Gap between bands −3 and −2 of a Dirac cone in a rectangular superlattice with plane group p2gg

In the infinite plane, H = σ·p + U + mσz with p = −i∇ and

U = 0
m = 0.3 + C₁ − 0.8 C₂
C₁ = cos x cos y
C₂ = sin x sin 2y

The coordinates are the phases of the reciprocal basis vectors b₁ and b₂, the second anticlockwise of the first, and energies are in units of ħ|b₁| times the cone's velocity. Reciprocal vectors G = (h, j) have integer entries, and |G|² = h² + 0.75j². Number the bands in order as …, −1, 1, …, continuing from the bare cones. Bound Δ = min E₋₂(k) − max E₋₃(k).

Bounds, including those on ‖W‖ and |k| below, are rounded outwards (lower ones down, upper ones up). Percentages and bounds on Δ come from the printed numbers.

Subdivision bounds the two entries of W = U + mσz: −0.82 ≤ 0.3 + C₁ − 0.8 C₂ ≤ 1.42 and −1.42 ≤ −0.3 − C₁ + 0.8 C₂ ≤ 0.82. So ‖W‖ ≤ 1.42.

H has no lowest level, so a truncated matrix A gives no bound by itself. In the window |E| < 1.2, and for |k| ≤ 0.662, an omitted wave keeps a margin d = |G| − 0.662 − 1.42 − 1.2. If every d is positive, the omitted block of H − E has an inverse between ±1/d, even while W is being switched on. So by the Schur complement, with N states kept, bands −3 and −2 lie between levels N/2 − 2 and N/2 − 1 of A − R and the same levels of A + R, where R = Σ W|p⟩⟨p|W/d over the omitted states. A bound counts only if it falls inside the window. Where a coarse search puts the edges:

states | least d | E₋₃ at Γ, in A | certified | E₋₂ at Γ, in A | certified
18 | (√3 − 0.662) − 2.62 ≈ −1.55 | −0.7526 | no bound | −0.6312 | no bound
42 | (√6.75 − 0.662) − 2.62 ≈ −0.68 | −0.7673 | no bound | −0.6598 | no bound
94 | (√13 − 0.662) − 2.62 ≈ 0.32 | −0.7856 | [−0.794, −0.776] | −0.6828 | [−0.690, −0.676]
158 | (√22.75 − 0.662) − 2.62 ≈ 1.49 | −0.78541 | [−0.78561, −0.78521] | −0.68217 | [−0.68235, −0.68199]
246 | (√36 − 0.662) − 2.62 ≈ 2.72 | −0.78538 | [−0.78539, −0.78537] | −0.68216 | [−0.68217, −0.68214]

In A, E₋₃ is too low with 94 or 158 states and too high with 18 or 42 states, and E₋₂ is too low with 94 states and too high with 18 or 42 states. The lattice's symmetries, with the spin turned to match and time reversed for each reflection, leave 1/4 of the zone, a quadrilateral with corners Γ = (0, 0), Y = (0, 1/2), X = (1/2, 0) and S = (1/2, 1/2).

k | bare cones | E₋₃ | E₋₂
Γ | −0.87, −0.87 | [−0.786, −0.785] | [−0.683, −0.682]
Y | −1.09, −0.43 | [−0.980, −0.979] | [−0.427, −0.426]
X | −1.00, −0.50 | [−0.919, −0.918] | [−0.462, −0.461]
S | −0.66, −0.66 | [−0.871, −0.869] | [−0.483, −0.482]

A is affine in k. On a triangle, the top Ritz value of A + R in the centre's states up to band −3 is convex, and so greatest at a corner. Six triangles give E₋₃ ≤ −0.752:

corners | top Ritz value there
Γ, (0, 1/4), (1/4, 1/4) | −0.752, −0.862, −0.843
Γ, (1/4, 0), (1/4, 1/4) | −0.753, −0.818, −0.845
(0, 1/4), Y, (1/4, 1/4) | −0.869, −0.967, −0.830
(1/4, 0), X, (1/4, 1/4) | −0.829, −0.894, −0.820
(1/4, 1/4), Y, S | −0.848, −0.937, −0.803
(1/4, 1/4), X, S | −0.835, −0.875, −0.816

For E₋₂, add to A − R a large multiple of the projector on the centre's states up to band −3. By its rank, the least eigenvalue is still at most the level that bounds E₋₂. That is concave, and so least at a corner. Six triangles give E₋₂ ≥ −0.720:

corners | least eigenvalue there
Γ, (0, 1/4), (1/4, 1/4) | −0.718, −0.590, −0.577
Γ, (1/4, 0), (1/4, 1/4) | −0.720, −0.630, −0.576
(0, 1/4), Y, (1/4, 1/4) | −0.582, −0.439, −0.592
(1/4, 0), X, (1/4, 1/4) | −0.615, −0.487, −0.602
(1/4, 1/4), Y, S | −0.571, −0.470, −0.547
(1/4, 1/4), X, S | −0.585, −0.510, −0.536

Conversely, E₋₃ ≥ −0.78539 at Γ and E₋₂ ≤ −0.68214 there too, so Δ ≤ 0.10325. The slack is the distance to that, as a share of its size. Now bisect the worst cell repeatedly, each half keeping its parent's bound if that is better.

triangles | max E₋₃ ≤ | min E₋₂ ≥ | Δ ≥ | slack | time
6 + 6 | −0.752 | −0.720 | 0.032 | 69% | 1.4 s
24 + 24 | −0.78517 | −0.68238 | 0.10279 | 0.45% | 6.8 s
24 + 100 | −0.78517 | −0.68217 | 0.10300 | 0.24% | 17 s

So 0.10300 ≤ Δ ≤ 0.10325. Discarding the cells whose bounds rule them out puts the maximum within 0.016 of Γ and the minimum within 0.004 of Γ, up to symmetry.